Enclosing the natural occupation numbers of trans-HNAsH

HNAsH is a chain H–N–As–H′ with dihedral angle τ (0° is cis), with z pointing from N to As and H in the yz plane on the +y side. It has N–H = 1.03 Å, N–As = 1.72 Å, As–H′ = 1.55 Å, ∠HNAs = 107°, ∠H′AsN = 97° and τ = 180°. Ĥ is the Coulomb Hamiltonian of 8 electrons (34 more are frozen) in 8 orbitals: 14a′² 15a′² 5a″² 16a′² of Hartree–Fock (RHF) in cc-pVDZ, and the span of their 4 most occupied MP2 natural virtuals. Its rounded integrals define a finite-basis problem, not the continuum one. Energies are in mEh, with totals counted from E(RHF) = −2289.719 Eh. The Fock levels are 14a′ −554 (55% on N), 15a′ −504 (41% on N), 5a″ −388 (57% on N), 16a′ −373 (50% on As), 6a″ 123 (54% on As), 17a′ 302 (59% on As), 18a′ 489 (53% on As) and 19a′ 840. Percentages are uncertified weights of orbitals on atoms and, below, of vectors in excitations i → a of the RHF determinant (only the largest are listed).

ψ is the lowest of 924 ¹A′ states (in Cs), and n₁ ≥ … ≥ n₈ are the eigenvalues of its spin-summed one-electron density matrix. Given sharp floors L under its energy and β under the next level, bound them from the energies E and occupations of trial states φ: configuration interaction with at most a given number of unpaired electrons, the seniority. Bounds are rounded outwards. Widths are taken from the printed bounds; other table entries, intermediate steps and diagnostics use unrounded values.

As an exception, sums of occupations come from their rounded bounds. The margin (±) from Weyl's inequality is rounded up.

The second ¹A′ level (70% 5a″ → 6a″), rounded down, is β = 212. A verified Cholesky factorization of Ĥ − β plus a rank-one term proves that only ψ lies below it (this step needs the whole matrix, and is not timed below). A converged Temple bound gives L ≈ −100.9333. By Eckart, the angle between φ and ψ has sin²θ ≤ (E − L)/(β − L). Half of any orbital's occupation is a probability, sin²α, and no measurement separates two states by more than their angle, so α moves by at most θ. By min–max this holds for each n_k.

Seniority 4 lies 0.47426 above L, so θ ≤ arcsin √(0.47426/312.933) ≈ 0.03894. Its n₅ = 0.1003 has α = 0.2258, so ψ's lies between 2 sin²(0.2258 − θ) and 2 sin²(0.2258 + θ), in [0.069, 0.137]. Its n₄ = 1.9040 has α = 1.3500, so ψ's lies between 2 sin²(1.3500 − θ) and 2 sin²(1.3500 + θ), in [1.868, 1.935]. Weyl's inequality with the trace distance gives only n₅ = 0.1003 ± 0.0779. The last column divides by the uncertified true n₅ = 0.0999.
φ | dimension | ms to find φ | E − L | θ ≤ | true θ (uncertified) | n₄ of φ | of ψ | n₅ of φ | of ψ | width/n₅
RHF | 1 | <0.1 | 101 | 0.604 | 0.30 | 2 | [1.354, 2] | 0 | [0, 0.646] | 6.5
seniority 0 | 70 | 0.4 | 47.8 | 0.402 | 0.20 | 1.8753 | [1.259, 2] | 0.1273 | [0, 0.746] | 7.5
seniority 2 | 390 | 7 | 34.4 | 0.338 | 0.18 | 1.8744 | [1.378, 2] | 0.1291 | [0, 0.629] | 6.3
seniority 4 | 750 | 41 | 0.474 | 0.0390 | 0.014 | 1.9040 | [1.868, 1.935] | 0.1003 | [0.069, 0.137] | 0.68
seniority 6 | 910 | 73 | 0.101 | 0.0180 | 0.0064 | 1.9043 | [1.888, 1.920] | 0.1000 | [0.084, 0.117] | 0.33

With seniority 6's θ ≤ 0.0180:
occupation | φ's natural orbital | in φ | α | in ψ
n₁ | 87% 14a′ | 1.9828 | 1.4779 | [1.975, 1.989]
n₂ | 77% 15a′ | 1.9753 | 1.4595 | [1.966, 1.983]
n₃ | 88% 16a′ | 1.9646 | 1.4373 | [1.954, 1.974]
n₄ | 100% 5a″ | 1.9043 | 1.3502 | [1.888, 1.920]
n₅ | 100% 6a″ | 0.1000 | 0.2256 | [0.084, 0.117]
n₆ | 80% 17a′ | 0.0366 | 0.1358 | [0.027, 0.047]
n₇ | 87% 18a′ | 0.0223 | 0.1059 | [0.015, 0.031]
n₈ | 91% 19a′ | 0.0140 | 0.0838 | [0.008, 0.021]

The weak occupations, from n₅ on, add up to [0.134, 0.216], while 8 less the others gives [0.134, 0.217]. Between 0.02 and 1.98, a common rule for choosing active orbitals, lie n₃ to n₆, and n₁, n₂, n₇ and n₈ remain undecided. Lowering L by 0.1 would widen n₅ to [0.079, 0.124], by 1 to [0.054, 0.158] and by 10 to [0.004, 0.309].

Varying N–As, with new orbitals, seniority 6 gives:
N–As | E − L | β − L | θ ≤ | n₄ of φ | of ψ | n₅ of φ | of ψ
1.50 Å | 0.0580 | 386 | 0.0123 | 1.9423 (5a″) | [1.933, 1.951] | 0.0616 (6a″) | [0.053, 0.071]
1.72 Å | 0.101 | 313 | 0.0180 | 1.9043 (5a″) | [1.888, 1.920] | 0.1000 (6a″) | [0.084, 0.117]
2.00 Å | 0.150 | 232 | 0.0254 | 1.8175 (5a″) | [1.787, 1.846] | 0.1873 (6a″) | [0.158, 0.218]
2.30 Å | 0.0304 | 172 | 0.0134 | 1.6705 (5a″) | [1.650, 1.690] | 0.3353 (6a″) | [0.315, 0.356]
2.80 Å | 0.0194 | 237 | 0.00904 | 1.9715 (16a′) | [1.9670, 1.9757] | 0.0273 (17a′) | [0.0232, 0.0317]

So n₅ is higher at 2.30 Å than at any other value shown.